The spinless Salpeter equation for a particle of mass 1 in the Yukawa potential

In the continuum in three dimensions (ħ = c = 1), H = √(p² + 1) + V(r), with V = −0.45e^(−0.02r)/r. Bound the lowest level E for ℓ = 0 and 1. Gaps are relative to the binding energy below 1.

Bounds are rounded outwards (lower ones down, upper ones up). Gaps and other percentages come from the printed numbers.

Two local substitutes for the root give lower bounds. One is Herbst's inequality, which in the sector ℓ is |p| ≥ C/r with C = 2Γ(ℓ/2 + 1)²/Γ(ℓ/2 + ½)². It's applied after √(p² + 1) ≥ s|p| + √(1 − s²) for any s in [0, 1]. The other uses that the square root is operator monotone: for any φ(r), 1 + p² ≥ M = 1 + φ′ + (2ℓ + 2)φ/r − φ², so H ≥ V + √M if M ≥ 0. From above, the root lies below each tangent (1 + p² + μ²)/(2μ), which gives a Schrödinger operator, and Ritz's method can take it exactly in momentum space. All bounds are proved in interval arithmetic. Brackets show the gap to the best bound on the other side.

For ℓ = 0, where the binding energy is about 0.120 (uncertified):
- With C = 2/π and s = 0.71, V + 0.71C/r ≥ 0, with its minimum at r → ∞, and the mass adds about 0.7042, so E ≥ 0.704 (148%).
- φ = 0.29/r + 0.524 gives M = 0.2059/r² + 0.74408/r + 0.725424 and E ≥ 0.851 (25%), tightest at r ≈ 0.48 and ∞.
- φ = 0.28206/r + 0.532 − 0.0146r/(10 + r) gives M = 0.2025021564/r² + 0.76388816/r + 0.716976 − 0.035563848/(10 + r) + 0.0155344r/(10 + r) + 0.0146r/(10 + r)² − 0.00021316r²/(10 + r)² and E ≥ 0.855 (22%), tightest at r ≈ 1.1.
- φ = 0.282056/r + 0.530975 − 0.0143r/(10 + r) + 0.00127r e^(−0.1r) gives E ≥ 0.856 (21%), tightest at r ≈ 0.39 and 2.6.
- The best φ solves a Klein–Gordon problem: a validated node count shows 1 + p² ≥ max(0.856 − V, 0)², so E ≥ 0.856 (21%).
- The nonrelativistic tangent μ = 1 adds 1 to the level of p²/2 + V, at most −0.0925, so E ≤ 0.908 (43%).
- The tangent μ = 1.12 adds about 1.0064 to the level of p²/2.24 + V, at most −0.1046, so E ≤ 0.902 (38%).
- The radial function e^(−0.62r) has ⟨V⟩ = −29791/110250 ≈ −0.2702 and ⟨p²⟩ = 0.3844, so Jensen's inequality would put its kinetic term below 1.1767. Its momentum density, ∝ p²/(p² + 0.3844)⁴, gives about 1.1594, so E ≤ 0.890 (28%).
- Polynomials of 4, 6 and 8 terms times e^(−1.2r) give E ≤ 0.88491, 0.88218 and 0.88155 (1.5 s).
So 0.856 ≤ E ≤ 0.88155, a gap of 21%. The last Ritz step gained 2.5% of that.

For ℓ = 1, where the binding energy is about 0.0180 (uncertified):
- With C = π/2 and s = 0.29, V + 0.29C/r ≥ 0, with its minimum at r → ∞, and the mass adds about 0.95703, so E ≥ 0.9570 (139%).
- φ = 1.5/r gives M = 2.25/r² + 1 and E ≥ 0.9625 (109%), tightest at r ≈ 4.8.
- φ = 0.59/r + 0.193r/√(25 + r²) gives M = 1.4219/r² + 1 + 0.73726/√(25 + r²) − 0.037249r²/(25 + r²) − 0.193r²/(25 + r²)^(3/2) and E ≥ 0.9810 (5.8%), tightest at r ≈ 6.0.
- φ = 0.15/r + 0.19r/√(25 + r²) + 0.537/(2 + r) gives M = 0.4275/r² + 1 + 0.893/√(25 + r²) + 1.9869/(r(2 + r)) − 0.0361r²/(25 + r²) − 0.20406r/((2 + r)√(25 + r²)) − 0.825369/(2 + r)² − 0.19r²/(25 + r²)^(3/2) and E ≥ 0.98162 (2.3%), tightest at r ≈ 2.9 and 9.7.
- The best φ gives E ≥ 0.982016 (0.12%).
- The nonrelativistic tangent μ = 1 adds 1 to the level of p²/2 + V, at most −0.0172385, so E ≤ 0.982762 (4.1%).
- The tangent μ = 1.025 adds about 1.0003049 to the level of p²/2.05 + V, at most −0.0178502, so E ≤ 0.982455 (2.4%).
- The radial function r e^(−0.23r) has ⟨V⟩ ≈ −0.0436492 and ⟨p²⟩ = 0.0529, so Jensen's inequality would put its kinetic term below 1.0261092. Its momentum density, ∝ p⁴/(p² + 0.0529)⁶, gives about 1.0257364, so E ≤ 0.982088 (0.40%).
- Polynomials of 4, 6 and 8 terms times r e^(−0.3r) give E ≤ 0.9820449, 0.9820389 and 0.9820376 (1.6 s).
So 0.982016 ≤ E ≤ 0.9820376, a gap of 0.12%. The last Ritz step gained 6.0% of that.

The step from ℓ = 0 to ℓ = 1 is therefore between 0.100 and 0.127.